Moment hierarchy for the mixed-field Ising antiferromagnet on a modulated body-centred cubic lattice, J = (1, 0.5, 1, 0.3), g = 6, h = 1.5

Spins 1/2 with Pauli matrices X, Y, Z sit on an infinite body-centred cubic lattice with a periodic pattern of couplings. Its 3D cell has two sites (A1, A2), and A2(−1,1,0) is A2 shifted by (−1,1,0) cells. Each cell's eight bonds form four symmetry classes:
class 1, J₁ = 1: A1–A2 (making dimers)
class 2, J₂ = 0.5: A1–A2(−1,1,0), A1–A2(−1,0,−1), A1–A2(0,1,−1) (making sheets)
class 3, J₃ = 1: A1–A2(−1,0,0), A1–A2(0,1,0), A1–A2(0,0,−1) (making sheets)
class 4, J₄ = 0.3: A1–A2(−1,1,−1) (making dimers)
H = Σ J ZᵢZⱼ − h Σ Xᵢ − g Σ Zᵢ counts each bond once, with g = 6 and h = 1.5. Bound the ground-state energy per site, e.

Bounds and proved ranges are rounded outwards (lower ends down, upper ends up). Gaps and percentages come from the printed numbers.

Let z₁, z₂, z₃, z₄ be the means of ⟨ZZ⟩ over each class, x that of ⟨X⟩ over the sites and m that of ⟨Z⟩ over the sites. Then e = 0.5 z₁ + 0.75 z₂ + 1.5 z₃ + 0.15 z₄ − 1.5 x − 6m. Squares give a first bound. Products are symmetrized, so that anticommuting strings cancel, and a string outside H is bounded by ±1.
Call A1 site 0 and A2, A2(−1,1,0), A2(−1,0,−1), A2(0,1,−1), A2(−1,0,0), A2(0,1,0), A2(0,0,−1), A2(−1,1,−1) sites 1 to 8, with T₁ = Z₀Z₁, T₂ = Z₀Z₂+Z₀Z₃+Z₀Z₄, T₃ = Z₀Z₅+Z₀Z₆+Z₀Z₇, T₄ = Z₀Z₈, T₅ = X₀ and T₆ = Z₀. For V = −1.05 − 0.16 T₁ − 0.08 T₂ − 0.15 T₃ − 0.05 T₄ + 0.46 T₅ + T₆,
  0 ≤ V² = 1.1025 + 0.336 T₁ + 0.168 T₂ + 0.315 T₃ + 0.105 T₄ − 0.966 T₅ − 2.1 T₆ + 0.0256 T₁² + 0.0256 T₁T₂ + 0.048 T₁T₃ + 0.016 T₁T₄ − 0.1472 T₁T₅ − 0.32 T₁T₆ + 0.0064 T₂² + 0.024 T₂T₃ + 0.008 T₂T₄ − 0.0736 T₂T₅ − 0.16 T₂T₆ + 0.0225 T₃² + 0.015 T₃T₄ − 0.138 T₃T₅ − 0.3 T₃T₆ + 0.0025 T₄² − 0.046 T₄T₅ − 0.1 T₄T₆ + 0.2116 T₅² + 0.92 T₅T₆ + T₆².
On average T₁ = z₁, T₂ = 3z₂, T₃ = 3z₃, T₄ = z₄, T₅ = x, T₆ = m, T₁² = 1, T₁T₂ ≤ 3, T₁T₃ ≤ 3, T₁T₄ ≤ 1, T₁T₅ = 0, T₁T₆ = m, T₂² ≤ 9, T₂T₃ ≤ 9, T₂T₄ ≤ 3, T₂T₅ = 0, T₂T₆ = 3m, T₃² ≤ 9, T₃T₄ ≤ 3, T₃T₅ = 0, T₃T₆ = 3m, T₄² = 1, T₄T₅ = 0, T₄T₆ = m, T₅² = 1, T₅T₆ = 0 and T₆² = 1, so 0.336 z₁ + 0.504 z₂ + 0.945 z₃ + 0.105 z₄ − 0.966 x − 3.9 m ≥ −3.1241.
Multiplying by 20/13 gives e ≥ −4.80631 + R, with the remainder R = −0.01693 z₁ − 0.02539 z₂ + 0.04616 z₃ − 0.01154 z₄ − 0.01385 x (rounded away from zero). Since z₁ ≤ 1, z₂ ≤ 1, z₃ ≥ −1, z₄ ≤ 1 and x ≤ 1, R ≥ −0.11387. So e ≥ −4.9202.

Any state bounds e from above. These repeat a unit along the given cell vectors, perhaps with commuting or disjoint gates on top, so that interval arithmetic can evaluate them on the infinite lattice.
optimized unit | repeated by | e ≤
two unentangled spins | (1,0,0) (0,1,0) (0,0,1) | −3.8745
two spins with 8 commuting gates exp(−iθSᶻSᶻ), one a bond, in local axes | (1,0,0) (0,1,0) (0,0,1) | −3.9060
one 16-site cluster | (2,0,0) (0,2,0) (0,0,2) | −3.8906
one 14-site cluster joined by three 4-site and one 2-site gate | (2,−1,−1) (1,0,1) (0,2,−1) | −3.9045

The matrix ⟨P†Q⟩ over any list of operators is positive semidefinite in every state. A ground state averaged over symmetries keeps its energy, so entries can be equated under translations and 12 point operations, and many vanish or coincide by spin symmetries and time reversal. Optimizing over the remaining entries, or moments, is a semidefinite program, whose dual certificate is verified in interval arithmetic. The list is centred on A1, with 1 included, and reach is the sum of an operator's sites' distances from the centre, in bonds. For example, with A1, A2, A2(−1,1,0), A2(−1,0,0) as sites 0 to 3, the matrix's real part includes
P \ Q | Z₀ | Z₁ | Z₂ | Z₃ | iY₀
Z₀ | 1 | z₁ | z₂ | z₃ | x
Z₁ | z₁ | 1 | ⟨Z₁Z₂⟩ | ⟨Z₁Z₃⟩ | 0
Z₂ | z₂ | ⟨Z₁Z₂⟩ | 1 | ⟨Z₁Z₃⟩ | 0
Z₃ | z₃ | ⟨Z₁Z₃⟩ | ⟨Z₁Z₃⟩ | 1 | 0
iY₀ | x | 0 | 0 | 0 | 1

rung | operators added (how many) | moments | e ≥ | relative gap to −3.9060 | seconds
1 | X, Y, Z to reach 1 (27); H's own bond strings to reach 1 (8) | 67 | −3.9773 | 1.8% | <0.1
2 | X, Y, Z to reach 2 (105); H's own bond strings to reach 3 (64) | 530 | −3.9529 | 1.2% | 1
3 | other Pauli strings on bonds to reach 1 (64) | 1346 | −3.9243 | 0.47% | 3
4 | X, Y, Z to reach 3 (273) | 2582 | −3.9209 | 0.38% | 18

Starting from rung 3's −3.9243, each group of operators is either dropped or extended by one shell, and the extensions' gains were used to choose rung 4:
operators | e ≥ if dropped | next reach (how many) | moments | e ≥ if extended
X, Y, Z | −3.9421 | 3 (273) | 2582 | −3.9209
H's own bond strings | −3.9249 | 5 (216) | 2608 | −3.9229
other Pauli strings on bonds | −3.9529 | not run | – | –
Dropping other Pauli strings on bonds costs most, 0.0286 or 156% of that rung's gap. Of the extensions that were run, that of X, Y, Z gains most, 0.0034 or 19% of that rung's gap.

Rung 4 raises the −4.9202 worked out above to −3.9209, with a separate certificate that isn't printed. So −3.9209 ≤ e ≤ −3.9060, which is 0.0315 to 0.0464 below the unentangled state's −3.8745. Diagonalizing 16 sites with periods (2,0,0) (0,2,0) (0,0,2) gives an uncertified −3.9274, which the lower bound rules out for the infinite lattice. Minimizing and maximizing a mean under rung 3 and e ≤ −3.9060 bounds it too.
symmetry-averaged mean | rung 4, uncertified | best trial state | proved range
z₁ | 0.387 | 0.471 | 0.146 to 0.535
z₂ | 0.401 | 0.486 | 0.156 to 0.543
z₃ | 0.387 | 0.471 | not run
z₄ | 0.409 | 0.493 | not run
x | 0.674 | 0.680 | not run
m | 0.674 | 0.711 | 0.556 to 0.750
ZZ on A1–A1(1,0,0) (2 steps) | 0.496 | not run | 0.409 to 0.586
ZZ on A1–A1(1,1,0) (2 steps) | 0.489 | not run | 0.395 to 0.586
ZZ on A1–A2(1,0,0) (3 steps) | 0.432 | not run | 0.137 to 0.584
ZZ on A1–A2(−2,0,0) (3 steps) | 0.432 | not run | not run
ZZ on A1–A1(2,0,0) (4 steps) | 0.481 | not run | not run

At other values of g, rung 3 and a state with commuting gates, its repeating unit and angles chosen afresh for each row, give these bounds, beside some of the rung's uncertified means:
g | e ≥ | e ≤ | relative gap | m | ZZ on A1–A1(1,0,0)
0 | −3.0960 | −3.0945 | 0.048% | 0.00 | 0.93
2 | −3.1209 | −3.1187 | 0.071% | 0.03 | 0.91
4 | −3.2459 | −3.2397 | 0.19% | 0.12 | 0.76
8 | −5.5149 | −5.5144 | 0.0091% | 0.88 | 0.77
10 | −7.3524 | −7.3522 | 0.0027% | 0.95 | 0.90
14 | −11.2355 | −11.2353 | 0.0018% | 0.98 | 0.97